The 5gδ level of ClLi¹⁹⁺ at R = 0.4 bohr

An electron in ℝ³ has H = −½Δ − 17/r_A − 3/r_B in atomic units, with A and B fixed 0.4 apart. In ξ = (r_A+r_B)/0.4 and η = (r_B−r_A)/0.4, 5gδ has axial angular momentum m = 2, no node in ξ and 2 nodes in η. We enclose the 5gδ eigenvalue E.

Bounds are rounded outwards (lower ones down, upper ones up). Gaps and percentages come from the printed numbers, unless stated otherwise.

At R = 0 the level is the 5g state of charge 20, at −8. 3dδ, 4fδ and 5gδ never cross, so at large R they end at −289/18 (n = 3 on A), −289/32 (n = 4 on A) and −289/50 (n = 5 on A), 5gδ with parabolic numbers n₁ = 0, n₂ = 2. The united-atom series −8 − (1088/5775)R² estimates −8.0301, without proof.

With E = −(25/2)p², 2r_Ar_B(H−E) splits into
X = −∂(ξ²−1)∂ + 4/(ξ²−1) + p²(ξ²−1) − 8ξ on ξ > 1 and Y = −∂(1−η²)∂ + 4/(1−η²) + p²(1−η²) − 5.6η on |η| < 1.
Let α be X's lowest eigenvalue, and β Y's third. Both grow with p, and they cancel at the p of 5gδ. So any p and λ with α ≥ λ ≥ −β prove E ≥ −(25/2)p², and the reverse inequalities prove the reverse.

For a lower bound take p = 0.805 and λ = −20.4, and put ν = 8/2p = 800/161 and x = 1.61(ξ−1). Expand in Laguerre functions, f = x e^(−x/2) Σ cₖLₖ⁽²⁾(x), whose squared norms go as the binomials C(k+2,2). X is the diagonal 3.22(k+3/2) − ν(ν−1) − 8, plus D†D with D = x d/dx + x/2 − 639/161, minus 3.22/(x+3.22). D†D is a sum of squares that link neighbouring k. The last term is −1 plus more squares, since f²x/(x+3.22) is the minimum of (f−d)² + xd²/3.22 over a second series d with coefficients dₖ. Dropping the squares that reach k ≥ 3 can only lower X + 20.4. It leaves a diagonal tail ≥ 6.16 and this form, exact in the proof and rounded here:
−3.491c₀² − 0.8144c₁² + 17.69c₂² + (2.969c₀ + 3c₁)² + 3(1.969c₁ + 4c₂)² + (c₀ − d₀)² + 3(c₁ − d₁)² + 6(c₂ − d₂)² + 0.9317(d₀ − d₁)² + 3.727(d₁ − d₂)².
Gaussian elimination, here and below on the exact form, gives the pivots 1.93 (d₀), 5.81 (c₀), 7.17 (d₁), 8.44 (c₁), 7.63 (d₂), 4.57 (c₂). Each negative one counts an eigenvalue under λ, and with no negative pivot, α ≥ −20.4.

On series Σ (2l+1)uₗPₗ⁽²⁾(η) of associated Legendre functions, Y − 20.4 has the form Σ C(l+2,4)[(2l+1)(l²+l−26)uₗ² + 5.6(l+3)(uₗ−uₗ₊₁)² + 0.648025(l+3)(l+4)(uₗ−uₗ₊₂)²/(2l+3)]. Dropping the squares that reach l ≥ 8 leaves a tail ≥ 46 and this symmetric 6×6 band matrix:
l | diagonal | to l+1 | to l+2 | pivot
2 | −69.22 | −28 | −2.777 | −69.2
3 | −278.9 | −168 | −15.12 | −268
4 | −1.737 | −588 | −49.49 | 102
5 | 3837 | −1568 | −125.6 | 570
6 | 19705 | −3528 | – | 13699
7 | 60354 | – | – | 59196
With 2 negative pivots, β ≥ 20.4 and E ≥ −(25/2)(0.805)² ≥ −8.11.

For an upper bound keep every square, but set the coefficients with k ≥ 3 or l ≥ 8 to zero, which can only raise α and β. At p = 0.798, λ = −20.5 and ν = 2000/399, X + 20.5 gives
−3.825c₀² − 1.899c₁² + 15.35c₂² + (3.013c₀ + 3c₁)² + 3(2.013c₁ + 4c₂)² + 6(1.013c₂)² + (c₀ − d₀)² + 3(c₁ − d₁)² + 6(c₂ − d₂)² + 0.9398(d₀ − d₁)² + 3.759(d₁ − d₂)² + 9.398d₂²,
which is about −0.78 at (d₀, c₀, d₁, c₁, d₂, c₂) = (2, 4, −1, −3, 0, 1), so α < −20.5. Y − 20.5 gives Σ C(l+2,4)[(2l+1)(l²+l−26.1)uₗ² + 5.6(l+3)(uₗ−uₗ₊₁)² + 0.636804(l+3)(l+4)(uₗ−uₗ₊₂)²/(2l+3)]:
l | diagonal | to l+1 | to l+2 | pivot
2 | −69.77 | −28 | −2.729 | −69.8
3 | −282.6 | −168 | −14.86 | −271
4 | −16.14 | −588 | −48.63 | 86.6
5 | 3796 | −1568 | −123.4 | −72.4
6 | 19881 | −3528 | – | 69320
7 | 67738 | – | – | 67947
With 3 negative pivots, β < 20.5 and E < −7.96.

Keeping N Laguerre and L Legendre terms, and tuning p, gives these bounds on E. The spreads are the distances between the two bounds on α, and on β, at the true p.
N | L | α spread | β spread | lower | upper | gap/(−E) | time
0 | 0 | – | – | −13.0 | none | – | 6 ms
2 | 4 | 2 | 0.7 | −8.59 | −7.43 | 14% | 8 ms
3 | 6 | 0.1 | 0.0005 | −8.043 | −8.000 | 0.54% | 8 ms
4 | 6 | 3×10⁻⁷ | 0.0005 | −8.02700 | −8.02683 | 0.0021% | 8 ms
4 | 8 | 3×10⁻⁷ | 3×10⁻⁸ | −8.02683349 | −8.02683338 | 1.4×10⁻⁶% | 7 ms
The first row, with no squares, solves 6p + 4/p − 16/p² = −5.4. With long cuts but one whole group of squares omitted, the bound is −10.8 without 5.6(1−η) (35% too low), −9.20 without D†D (15% too low), −8.28 without the differences of the dₖ (3.2% too low) and −8.18 without p²(1−η²) (1.9% too low). The estimate −8.0301 was 0.041% too low.

Uncertified, the eigenfunctions of X and Y for 5gδ have ⟨ξ⟩ = 5.657, ⟨ξ²⟩ = 35.41, ⟨η⟩ = −0.028 and ⟨η²⟩ = 0.396. So ⟨1/r_A⟩ = 5(5.657 − 0.028)/(35.41 − 0.396) = 0.804, ⟨1/r_B⟩ = 5(5.657 + 0.028)/(35.41 − 0.396) = 0.812. Their unrounded values give ⟨−½Δ⟩ = 8.07 and, by the virial theorem, dE/dR = −0.12.

Changing the number of η nodes from 2, cuts that reach a gap of 0.01% before rounding give:
level | ξ, η nodes | p | N | L | E
3dδ | 0, 0 | 1.3 | 2 | 5 | [−20.811, −20.808]
4fδ | 0, 1 | 1.0 | 3 | 6 | [−12.451, −12.450]
5gδ | 0, 2 | 0.80 | 4 | 6 | [−8.0270, −8.0268]
6hδ | 0, 3 | 0.67 | 5 | 7 | [−5.5695, −5.5694]
7iδ | 0, 4 | 0.57 | 6 | 8 | [−4.0880, −4.0879]